Delsarte–Yudin bounds for 39 particles on the sphere S⁶ with the double-Gaussian potential exp(−r²) − 0.5 exp(−3r²)

N = 39 classical particles lie on the unit sphere in ℝ⁷, and r is the chord between two. The energy E sums exp(−r²) − 0.5 exp(−3r²) over all 741 pairs, and E₀ is its minimum. Particles may coincide.

Bounds are rounded outwards (lower ones down, upper ones up). Gaps and the slack on the trial come from the printed bounds.

Write exp(−r²) − 0.5 exp(−3r²) as f(t), with t = x·y = 1 − r²/2. The zonal polynomials of S⁶ are P₁ = t, P₂ = (7t² − 1)/6, P₃ = (3t³ − t)/2, P₄ = (33t⁴ − 18t² + 1)/16, P₅ = (143t⁵ − 110t³ + 15t)/48, … By the addition theorem, each structure factor S_k = 1 + (2/39) Σ_pairs P_k(t) is a sum of squares. For h = Σ c_k P_k,
E = 760.5 c₀ − 19.5 h(1) + Σ_pairs (f − h) + 19.5 Σ_(k≥1) c_k S_k,
so E₀ ≥ 760.5 c₀ − 19.5 h(1) if h ≤ f and c₁, c₂, … ≥ 0. Numerically f = 0.168 + 0.294 P₁ + 0.194 P₂ + 0.0333 P₃ − 0.0502 P₄ − 0.0601 P₅ − 0.0416 P₆ + … The negative P₄ term rules out h = f.

Linear programs find h, and interval arithmetic proves h ≤ f. The dual optimum (uncertified) gives a particle w partners at each contact point t, and its first negative S_k shows the least degree worth trying next.
degree | t (w) with w ≥ 0.01 | f(t) | lower bound | next S_k ≤ −0.002 (k ≤ 14) | seconds
1 | −0.026 (38) | 0.127 | 94.3 | S₂ = −5.3 | 0.09
2 | −1 (0.68), −0.112 (33.9), 1 (3.5) | 0.018, 0.108, 0.5 | 105.059 | – | 0.06

The best of 300 descents puts the particles on 14 sites, to within r = 0.02: 11 sites holding 3 and 3 sites holding 2. Pairs of sites lie at t = −0.998 (×3), −0.995 (×4), −0.043 (×3), −0.026 (×24), −0.001 (×6), 0.002 (×24), 0.029 (×24), 0.047 (×3). Its S_k start 0.0010, 0.048, 0.16, 7.6, 0.13, 4.5. Its verified energy gives 105.059 ≤ E₀ ≤ 105.937. Random positions average 124.82, so the correlation energy (the amount that the upper bound saves) is 18.88. Relative to the correlation energy, the gap is 62% at degree 1 and 4.7% at 2.

A short certificate is exactly
h = 0.1509 + 0.241 P₁ + 0.108 P₂,
with h ≤ f proved on 8 subintervals. It has h(1) = 0.4999 against f(1) = 0.5, so E₀ ≥ 105.011. Its slack on the trial is 0.926. From unrounded values, the S_k supply 11.5% of that, including S₂ (11.0%). The table shares out the rest, assigning the trial's pairs to the nearest local minimum of f − h.
t | P₁, P₂ | f | h | pairs | share of slack
−1 | −1, 1 | 0.0183 | 0.0179 | 54 | 3.4%
−0.111 | −0.111, −0.152 | 0.1078 | 0.1077 | 651 | 84.7%
1 | 1, 1 | 0.5000 | 0.4999 | 36 | 0.4%

The same h gives E₀ ≥ 0.07545N² − 0.24995N for every N.
N | lower | trial's sites × occupancy | upper
37 | 94.042 | 9×3 + 5×2 | 94.886
38 | 99.451 | 10×3 + 4×2 | 100.344
39 | 105.011 | 11×3 + 3×2 | 105.937
40 | 110.722 | 12×3 + 2×2 | 111.666
41 | 116.583 | 13×3 + 1×2 | 117.531

Must particles come close? If all pairs have r ≥ r₀, h ≤ f is only needed there, and degree 14 gives E ≥ 105.183 for r₀ = 0.05, E ≥ 105.537 for r₀ = 0.1 and E ≥ 106.681 for r₀ = 0.2. The last exceeds the upper bound, so every ground state has a pair with r < 0.2.